Certified correlations of the spin-(½, 3/2, ½) Heisenberg three-leg ladder

Each cell n ∈ ℤ has spins aₙ, bₙ and cₙ of lengths ½, 3/2 and ½ (ħ = 1), and

H = Σₙ [aₙ·aₙ₊₁ + bₙ·bₙ₊₁ + cₙ·cₙ₊₁ + 1.5 (aₙ·bₙ + bₙ·cₙ)].

Bound the mean of O = cₙ·aₙ₊₁, averaged over n, in every ground state, and then other correlations.

Bounds, including those on probabilities, are rounded outwards (lower ones down, upper ones up). Widths and probabilities come from the printed bounds.

The spectrum of O runs from −0.75 to 0.25. A matrix-product state of bond dimension χ = 48 has energy at most U = −6.1521 per cell. A ground state of H is a trial state for H + tΣₙO, so if that operator's energy is at least L(t), then t⟨O⟩ ≥ L(t) − U.

Averaged over translations, any state's density matrix on the consecutive sites b₁, c₁, a₂, b₂, c₂, a₃, b₃, c₃, a₄ (written b₁…a₄) has equal marginals on its first and last six spins. Minimizing the energy over all such matrices, at round values of t picked with hindsight from the optimization below, gives:

t | L(t) | ⟨O⟩
−5 | −6.061 | ≤ −0.018
−2 | −6.050 | ≤ −0.051
−1 | −6.173 | ≤ 0.021
1 | −6.631 | ≥ −0.479
2 | −6.963 | ≥ −0.406
5 | −8.324 | ≥ −0.435

With t optimized for each side, and shown rounded, the interval closes as follows. Each row rests on separate certificates, which are not printed. Widths are fractions of the operator's spectral range.

best cluster tried of each length, by L(0) | L(0) | best t (lower, upper) | ⟨O⟩ | width | time
a₁…c₂ | −7.115 | 6.4, −8.7 | −0.589 to 0.167 | 76% | 0.2 s
b₁…b₃ | −6.461 | 3.07, −2.98 | −0.424 to −0.002 | 42% | 0.4 s
a₁…b₃ | −6.425 | 2.89, −2.85 | −0.417 to −0.033 | 38% | 1 s
b₁…a₄ | −6.367 | 2.55, −2.5 | −0.401 to −0.055 | 35% | 4 s

Without any U, b₁…a₄ allows −0.75 to 0.25; with U = −4.99999 (χ = 1), −0.635 to 0.188; with U = −5.825 (χ = 2), −0.498 to 0.043; with U = −6.004 (χ = 4), −0.451 to −0.005; with U = −6.111 (χ = 8), −0.416 to −0.040.

The same method bounds other means. The last two columns, from the density matrix that gives L(0) and from the trial state, are uncertified.

operator | spectral range | proved on b₁…a₄ | width | at L(0) | trial state
aₙ·aₙ₊₁ | 1 | −0.435 to −0.134 | 30% | −0.306 | −0.290
bₙ·bₙ₊₁ | 6 | −2.839 to −2.178 | 11% | −2.594 | −2.440
aₙ·bₙ | 2 | −1.231 to −0.717 | 26% | −1.066 | −1.044
cₙ·aₙ₊₁ | 1 | −0.401 to −0.055 | 35% | −0.229 | −0.219
aₙ·cₙ | 1 | 0.126 to 0.25 | 12% | 0.236 | 0.240
bₙ·aₙ₊₁ | 2 | 0.461 to 0.75 | 14% | 0.694 | 0.669
aₙ·bₙ₊₁ | 2 | 0.490 to 0.75 | 13% | 0.709 | 0.669
cₙ·aₙ₊₂ | 1 | 0.036 to 0.25 | 21% | 0.211 | 0.174
bₙ·aₙ₊₂ | 2 | −0.967 to −0.233 | 37% | −0.682 | −0.554

These averages over n have consequences. The spins aₙ and bₙ add up to 1 with mean probability 73.3 to 99.1%.